One- and two-photon Jaynes–Cummings model: lowest level of a sector

A doublet (σz = ±1, σ₊ = σ₋† = |↑⟩⟨↓|) couples to an untruncated oscillator a. In units of a's quantum,
H = a†a + 0.25σz + 0.6(a²σ₊ + a†²σ₋) + 0.6(aσ₊ + a†σ₋).
Enclose the lowest energy E among the states that H connects to |1,↓⟩ (one quantum).

Bounds, which may include a small safety margin, are rounded outwards (lower ones down, upper ones up). Gaps, misses and percentage errors come from the printed numbers.

a²σ₊ annihilates |1,↓⟩, and aσ₊ and a†²σ₋ alternately generate |1,↓⟩, |0,↑⟩, |2,↓⟩, |1,↑⟩, |3,↓⟩, …. In this chain d(n) = ⟨n|H|n⟩ and β(n) = ⟨n−1|H|n⟩², counting sites from 0.
|j+1,↓⟩: d(2j) = (j+1) − 0.25 = j + 0.75, β(2j) = 0.36j(j+1).
|j,↑⟩: d(2j+1) = j + 0.25, β(2j+1) = 0.36(j+1).
Thus d = 0.75, 0.25, 1.75, 1.25, 2.75, 2.25, 3.75, 3.25, … and β = 0, 0.36, 0.72, 0.72, 2.16, 1.08, 4.32, 1.44, ….

For any weight q > 0, a link can lower the energy by at most qψ(n)² + (β/q)ψ(n−1)², by a completed square. So H ≥ diag R, with R(n) = d(n) − q(n) − β(n+1)/q(n+1) and q(0) = 0. The weights q(2j) = 0.625(j+1) and q(2j+1) = 0.32(j+1) give, for n ≥ 1,
R(2j) = j + 0.75 − 0.625(j+1) − 1.125 = 0.375j − 1,
R(2j+1) = j + 0.25 − 0.32(j+1) − 0.576(j+1) = 0.104j − 0.646.
So R = −0.375, −0.646, −0.625, −0.542, −0.25, … and E ≥ R(1) = −0.646.

Now keep sites 0 to 9 exact. For the tail, q(2j) = 0.8(j+1) and q(2j+1) = 0.4(j+1) give, for n ≥ 1,
R(2j) = j + 0.75 − 0.8(j+1) − 0.9 = 0.2j − 0.95,
R(2j+1) = j + 0.25 − 0.4(j+1) − 0.45(j+1) = 0.15j − 0.6.
Beyond site 9, R(n) ≥ R(10) = 0.05 ≥ x = −0.518, so there the pivots of H − x, eliminated inwards by p(n) = d(n) − x − β(n+1)/p(n+1), are at least q(n). From q(10) = 4.8, rounding down:
p(9): 4.768 − 10.8/4.8 → 2.518
p(8): 5.268 − 1.8/2.518 → 4.553
p(7): 3.768 − 7.2/4.553 → 2.186
p(6): 4.268 − 1.44/2.186 → 3.609
p(5): 2.768 − 4.32/3.609 → 1.57
p(4): 3.268 − 1.08/1.57 → 2.58
p(3): 1.768 − 2.16/2.58 → 0.93
p(2): 2.268 − 0.72/0.93 → 1.493
p(1): 0.768 − 0.72/1.493 → 0.285
p(0): 1.268 − 0.36/0.285 → 0.004
All are positive, so E ≥ −0.518. The state ψ = (24, −50, 28, −26, 15, −10, 6, −3, 2) has Σψ² = 4910 and Σdψ² = 432 + 625 + 1372 + 845 + 618.75 + 225 + 135 + 29.25 + 19 = 4301, and the links subtract 2(1200√0.36 + 1400√0.72 + 728√0.72 + 390√2.16 + 150√1.08 + 60√4.32 + 18√1.44 + 6√7.2) ≥ 6834.2, so ⟨H⟩ ≤ (4301 − 6834.2)/4910 ≤ −0.515.

The coupling lowers the level by S = d(1) − E ≈ 0.767. Each row is a separate certificate, whose pivots keep more digits than the worked ones.
last site kept | lower (pivots) | upper (chain cut there) | gap/S | time
1 | −0.75 (tail) | −0.14 | 0.80 | 3 ms
3 | −0.550 (tail) | −0.453 | 0.13 | 3 ms
5 | −0.521 | −0.505 | 0.021 | 3 ms
8 | −0.51694 | −0.51642 | 6.8e-4 | 3 ms
12 | −0.5167394 | −0.5167369 | 3.3e-6 | 3 ms
15 | −0.516738497 | −0.516738452 | 5.9e-8 | 4 ms
(tail): set by the least R further out.

The bound −0.646 misses by 17% of S, of which 59% is ⟨R⟩ − R(1) and 41% the dropped squares. Uncertified, ⟨a†a⟩ ≈ 0.790 and ⟨σz⟩ ≈ 0.338.

Second-order perturbation theory about site 1 gives 0.25 − 0.36/0.5 − 0.72/1.5 ≈ −0.950, which is too low by 56% of S.